Bounds on the magnetization of the Hubbard model on the diamond chain at n = 1

Spin-½ electrons move on an infinite one-dimensional lattice with sites A, B and C in each cell. Each cell's bonds, with the far end's cell offset in brackets, are A–B, A–C, B–A(1), C–A(1). Coordination numbers are 4 for A, and 2 for B and C.

  H = −Σ_bonds t T_ij + Σ_sites (U/2) q_i²,

with T_ij = Σ_σ (c†_iσ c_jσ + h.c.) and q_i = n_i − 1. Here t = 1 and U = 8. There is n = 1 electron per site. Let m be twice the total Sᶻ per site, and e(m) the lowest energy per site at that m. How large can m be in a ground state, with and without a field term −b m?

Bounds are rounded outwards (lower ones down, upper ones up), the lines' intercepts down and trial values Φ up. Percentages come from the printed numbers, and the percentage of saturation is rounded up.

Lower bounds come from Anderson's argument. In a symmetry-averaged state equivalent terms have equal means, so one cell of H − 2bSᶻ has the same mean as any cluster operator h with the same total coefficient for each type of term. That mean is at least the lowest level of h over all particle numbers. The equivalent sites are B ~ C. The coefficients are optimized on the sites A0 B0 C0 A1, and then on A0 B0 C0 A1 B1 C1 A2 B2, there with T_ij and S_i·S_j allowed on further pairs (S_i the spin at i), in 41 s a point. Sites are named by position, so B1 is site B of cell 1. Upper bounds are from matrix-product states of bond dimension up to 56. The gap between the two is given relative to the energy 0.3721 that the lowest trial state gains over uncorrelated sites, filled at random so as to minimize just the on-site terms. These have energy 0.

At m = 1/9, with sites numbered from 1 as listed, the coefficients on four sites, at b = 0.11, round to
  h = −4(T_12 + T_13 + T_24 + T_34)/4 + 4(q_1² + q_4²)/2 + 8(q_2² + q_3²)/2 − 0.22(Sᶻ_1 + Sᶻ_4)/2 − 0.44(Sᶻ_2 + Sᶻ_3)/2.
With 0, 1, 2, … electrons the lowest levels are about 12.00, 6.67, 2.23, −0.12, −1.654, −0.12, 2.23, 6.67, 12.00. The proved minimum gives e ≥ [−1.6542 + 0.11 × 1/3]/3 ≥ −0.5392.

At m = 7/9, the coefficients on four sites, at b = 0.96, round to
  h = −4(T_12 + T_13 + T_24 + T_34)/4 + 4(q_1² + q_4²)/2 + 8(q_2² + q_3²)/2 − 1.92(Sᶻ_1 + Sᶻ_4)/2 − 3.84(Sᶻ_2 + Sᶻ_3)/2.
The levels are about 12.00, 5.93, 0.97, −1.51, −2.883, −1.51, 0.97, 5.93, 12.00. The proved minimum gives e ≥ [−2.8830 + 0.96 × 7/3]/3 ≥ −0.2144. A separate certificate, not shown, has less rounded coefficients, and its own minimum over all particle numbers gives −0.2140.

The table's other lower bounds, including all those on 8 sites, come from separate certificates that are not shown. Unless stated otherwise, what follows uses the better lower bound in each row. Full polarization is m = 1. Each certificate holds at every m, as a line of slope b below e(m).
m | lower bound, 4 sites | lower bound, 8 sites | upper bound | gap | the better bound's line
0 | −0.5449 | −0.3833 | −0.3716 | 3.1% | −0.3833
1/9 | −0.5392 | −0.3833 | −0.3717 | 3.1% | −0.3833
1/3 | −0.4866 | −0.3831 | −0.3721 | 3.0% | −0.4111 + 0.084m
5/9 | −0.4215 | −0.3074 | −0.2902 | 4.6% | −0.6058 + 0.537m
2/3 | −0.3209 | −0.2420 | −0.2309 | 3.0% | −0.6627 + 0.631m
7/9 | −0.2140 | −0.1674 | −0.1600 | 2.0% | −0.7523 + 0.752m
The fully polarized state is a single product state, with e(1) = 0 exactly.

Without a field, no line may lie above a trial energy at the ground state's m. Here the state with m = 1/3 reaches −0.3721, so m ≤ (−0.3721 + 0.6058)/0.537 ≤ 0.44. That is 44% of saturation at most. The lattice is bipartite and half filled, so Lieb's theorem gives finite periodic samples a ground state with m up to 1/3, from sublattices of 2 and 1 sites per cell. By convexity and spin reversal e(0) is the minimum, so full polarization costs at least 0.0000 + 0.3721 = 0.3721 and at most 0.0000 + 0.3833 = 0.3833 per site. To beat the state with m = 7/9, saturation needs b ≥ (0.0000 + 0.1600)/(2/9) ≥ 0.720.

In a field, m minimizes e − bm. A line a + sm and a trial value Φ of e − bm then require a + (s − b)m ≤ Φ.
  At b = 0.2 the state with m = 1/3 reaches −0.4387, so m ≥ (−0.4387 + 0.3833)/(0 − 0.2) ≥ 0.27 and m ≤ (−0.4387 + 0.6058)/(0.537 − 0.2) ≤ 0.50.
  At b = 0.3 the state with m = 1/3 reaches −0.4721, so m ≥ (−0.4721 + 0.3833)/(0 − 0.3) ≥ 0.29 and m ≤ (−0.4721 + 0.6058)/(0.537 − 0.3) ≤ 0.57.
  At b = 0.5 the state with m = 5/9 reaches −0.5679, so m ≥ (−0.5679 + 0.4111)/(0.084 − 0.5) ≥ 0.37 and m ≤ (−0.5679 + 0.6627)/(0.631 − 0.5) ≤ 0.73.
  At b = 0.6 the state with m = 2/3 reaches −0.6309, so m ≥ (−0.6309 + 0.4111)/(0.084 − 0.6) ≥ 0.42 and m ≤ (−0.6309 + 0.7523)/(0.752 − 0.6) ≤ 0.80.

Convexity also brackets the field that holds a given m between chords (lower limits under 0.01 are left out):
  m = 1/9: b ≤ (−0.3721 + 0.3833)/(2/9) ≤ 0.06
  m = 1/3: b ≤ (−0.2902 + 0.3831)/(2/9) ≤ 0.42
  m = 5/9: b ≥ (−0.3074 + 0.3721)/(2/9) ≥ 0.29 and b ≤ (−0.1600 + 0.3074)/(2/9) ≤ 0.67
  m = 2/3: b ≥ (−0.2420 + 0.2902)/(1/9) ≥ 0.43 and b ≤ (0.0000 + 0.2420)/(1/3) ≤ 0.73
  m = 7/9: b ≥ (−0.1674 + 0.2309)/(1/9) ≥ 0.57 and b ≤ (0.0000 + 0.1674)/(2/9) ≤ 0.76